Eleven impenetrable particles of unequal masses

Point particles of masses 2, 1, 3, 1, 3, 1, 1, 1, 6, 6 and 4 keep that order in a hard box of length 1. H = −Σ(1/mᵢ)∂ᵢ², and ψ vanishes at every contact, so this is a billiard in an 11-simplex. Bound its ground energy E, in units of π².

Bounds are rounded outwards (lower ones down, upper ones up). Percentages come from the printed bounds.

Equal masses m are free fermions with E = 506/m, and adding mass lowers E, so 253/3 ≤ E ≤ 506.

Let s₀, …, s₁₁ be the gaps. Their product φ is positive, and its local energy Hφ/φ, whose minimum is a lower bound (Barta), is 1/(s₀s₁) + 2/(s₁s₂) + 2/(3s₂s₃) + 2/(s₃s₄) + 2/(3s₄s₅) + 2/(s₅s₆) + 2/(s₆s₇) + 2/(s₇s₈) + 1/(3s₈s₉) + 1/(3s₉s₁₀) + 1/(2s₁₀s₁₁). Apply AM–GM with the weights (6, 7, 3, 8, 3, 7, 6, 7, 3, 3, 5)/58. The resulting monomial is least at s = (6, 13, 10, 11, 11, 10, 13, 13, 10, 6, 8, 5)/116, so π²E ≥ 8×58³/(5⁵·6¹⁸·7²¹·8¹⁶·9⁶·10³⁰·11²²·12⁶·13³⁹·18⁶·20⁵)^(1/58), or E ≥ 169.2.

Dropping the kinetic energy of every (k + 1)-th particle turns it into a wall that may stand anywhere. A block between walls costs e/length², and by Hölder the blocks together cost at least (Σ∛e)³. Unequal blocks are triangles and tetrahedra, certified by finite elements. Their e and all cube roots are rounded down.

k | frozen particles | blocks' masses and e | cost
1 | 1, 3, 5, 7, 9, 11 | (1) 1; (1) 1; (1) 1; (1) 1; (6) 1/6 | (1 + 1 + 1 + 1 + 0.550)³ ≥ 94.19
1 | 2, 4, 6, 8, 10 | (2) 1/2; (3) 1/3; (3) 1/3; (1) 1; (6) 1/6; (4) 1/4 | (0.793 + 0.693 + 0.693 + 1 + 0.550 + 0.629)³ ≥ 82.76
2 | 1, 4, 7, 10 | (1, 3) 3.111; (3, 1) 3.111; (1, 6) 2.475; (4) 1/4 | (1.459 + 1.459 + 1.352 + 0.629)³ ≥ 117.5
2 | 2, 5, 8, 11 | (2) 1/2; (3, 1) 3.111; (1, 1) 5; (6, 6) 5/6 | (0.793 + 1.459 + 1.709 + 0.941)³ ≥ 117.7
2 | 3, 6, 9 | (2, 1) 3.643; (1, 3) 3.111; (1, 1) 5; (6, 4) 1.031 | (1.538 + 1.459 + 1.709 + 1.010)³ ≥ 186.7
3 | 1, 5, 9 | (1, 3, 1) 10.83; (1, 1, 1) 14; (6, 4) 1.031 | (2.212 + 2.410 + 1.010)³ ≥ 178.6
3 | 2, 6, 10 | (2) 1/2; (3, 1, 3) 7.028; (1, 1, 6) 8.718; (4) 1/4 | (0.793 + 1.915 + 2.058 + 0.629)³ ≥ 157.0
3 | 3, 7, 11 | (2, 1) 3.643; (1, 3, 1) 10.83; (1, 6, 6) 5.220 | (1.538 + 2.212 + 1.734)³ ≥ 164.9
3 | 4, 8 | (2, 1, 3) 7.924; (3, 1, 1) 10.12; (6, 6, 4) 2.713 | (1.993 + 2.163 + 1.394)³ ≥ 170.9

Each particle moves in k of its k + 1 rows, so E ≥ 94.19 + 82.76 ≥ 176.9, E ≥ (117.5 + 117.7 + 186.7)/2 ≥ 210.9 and E ≥ (178.6 + 157.0 + 164.9 + 170.9)/3 ≥ 223.8. From above, try Πsᵃ, with a power a for each gap.

gap | adjacent Σ1/m | a | Σ(1/m)/(2a − 1) | mean s
s₀ | 1/2 | 5/4 | 1/3 | 3.5/45.5 = 0.077
s₁ | 1/2 + 1 = 3/2 | 3/2 | 3/4 | 4/45.5 = 0.088
s₂ | 1 + 1/3 = 4/3 | 3/2 | 2/3 | 4/45.5 = 0.088
s₃ | 1/3 + 1 = 4/3 | 3/2 | 2/3 | 4/45.5 = 0.088
s₄ | 1 + 1/3 = 4/3 | 3/2 | 2/3 | 4/45.5 = 0.088
s₅ | 1/3 + 1 = 4/3 | 3/2 | 2/3 | 4/45.5 = 0.088
s₆ | 1 + 1 = 2 | 7/4 | 4/5 | 4.5/45.5 = 0.099
s₇ | 1 + 1 = 2 | 7/4 | 4/5 | 4.5/45.5 = 0.099
s₈ | 1 + 1/6 = 7/6 | 3/2 | 7/12 | 4/45.5 = 0.088
s₉ | 1/6 + 1/6 = 1/3 | 1 | 1/3 | 3/45.5 = 0.066
s₁₀ | 1/6 + 1/4 = 5/12 | 1 | 5/12 | 3/45.5 = 0.066
s₁₁ | 1/4 | 1 | 1/4 | 3/45.5 = 0.066

With Σ(2a + 1) = 45.5 and the fourth column's sum, Dirichlet's integral gives π²E ≤ 44.5×43.5×(104/15)/4. A polynomial factor improves on it:

degree | terms | E ≤ | excess over 223.8 | time
0 | 1 | 340.0 | 52% | 10 ms
1 | 12 | 332.4 | 49% | 10 ms
2 | 78 | 308.5 | 38% | 30 ms
3 | 364 | 299.3 | 34% | 0.4 s

So 223.8 ≤ E ≤ 299.3, where the lower bound is that of k = 3. The last trial state has the mean gaps (0.067, 0.093, 0.090, 0.091, 0.091, 0.092, 0.105, 0.105, 0.088, 0.060, 0.063, 0.055).